Frustrating spins 1/2 on a sawtooth ring of 5 triangles

All 10 sites have spin s = 1/2. H = Σ J Sᵢ·Sⱼ over 15 bonds:
J = 1 on 1–2, 1–10, 2–3, 3–4, 4–5, 5–6, 6–7, 7–8, 8–9, 9–10
J = x on 1–3, 1–9, 3–5, 5–7, 7–9
As x rises from 0, bound the first point x* at which the ground state's total spin changes.

Bounds are rounded outwards (lower ones down, upper ones up), and the intercepts and slopes of the states' lines are rounded up.

Write H = A + xB. For x ≤ 0, Lieb–Mattis applies to the sublattices {1,3,5,7,9} and {2,4,6,8,10}, of spins 5×1/2 = 5/2 and 5×1/2 = 5/2, so S = 0. Let E be the lowest energy with S = 0, and F that of the other 5 sectors. Certified diagonalization (<0.1 s) gives, at x = 0:
S | multiplets | energy ≥ | slope ⟨B⟩ ≤
0 | 42 | −4.516 | 0.953
1 | 90 | −4.093 | 0.869
2 | 75 | −2.976 | 0.922
3 | 35 | −1.380 | 1.117
The 2 sectors left out have energy ≥ 0.499.

Split B into solvable pieces, with S(…) summing spins:
  0.5 S₁·S(3,9) ≥ −0.5×(1/2)×(1 + 1) = −0.5; likewise S₃·S(1,5), S₅·S(3,7), S₇·S(5,9) and S₉·S(1,7)
Pairs in several pieces get their full J: 2×0.5 = 1 on 1–3 (and pairs equivalent by symmetry). So B ≥ −5×0.5 = −2.5. By Weyl, F ≥ −4.093 − 2.5x while E's state at x = 0 gives E ≤ −4.515 + 0.953x, so x* ≥ 0.422/3.453 ≥ 0.122.

E and F are concave, so they lie above their chords and below their states' lines ⟨A⟩ + x⟨B⟩. The spin holds while one of E's lines is under F's chords, and has changed once one of F's lines is under E's chords.
x = 2: E ≥ −5.011 with line −1.553 − 1.728x, and F ≥ −4.938 (S = 1) with line −1.428 − 1.754x.
  −4.515 + 0.953x minus F's chord is −0.422 at 0 and 2.329 at 2, so x* ≥ 2×0.422/2.751 ≥ 0.30.
x = 1: E ≥ −3.751 with line −3.499 − 0.25x, and F ≥ −3.474 (S = 1) with line −2.939 − 0.534x.
  [0, 1] is safe: at worst, where two of E's lines meet at 1.016/1.203, −3.710 < −3.571.
  −3.499 − 0.25x minus F's chord is −0.275 at 1 and 0.939 at 2, so x* ≥ 1 + 1×0.275/1.214 ≥ 1.22.
x = 1.5: E ≥ −4.18 with line −1.869 − 1.54x, and F ≥ −4.083 (S = 1) with line −1.648 − 1.622x.
  [1, 1.5] is safe: at worst, where two of E's lines meet at 1.63/1.29, −3.814 < −3.796.
  [1.5, 2] is safe: at worst, where two of E's lines meet at 0.316/0.188, −4.457 < −4.393.

So S = 0 for every x up to 2, and x* is larger, if it exists. Classical spins start to cant near 0.500. Further diagonalization finds a ground state with S = 0 at x = 3, 5 and 10.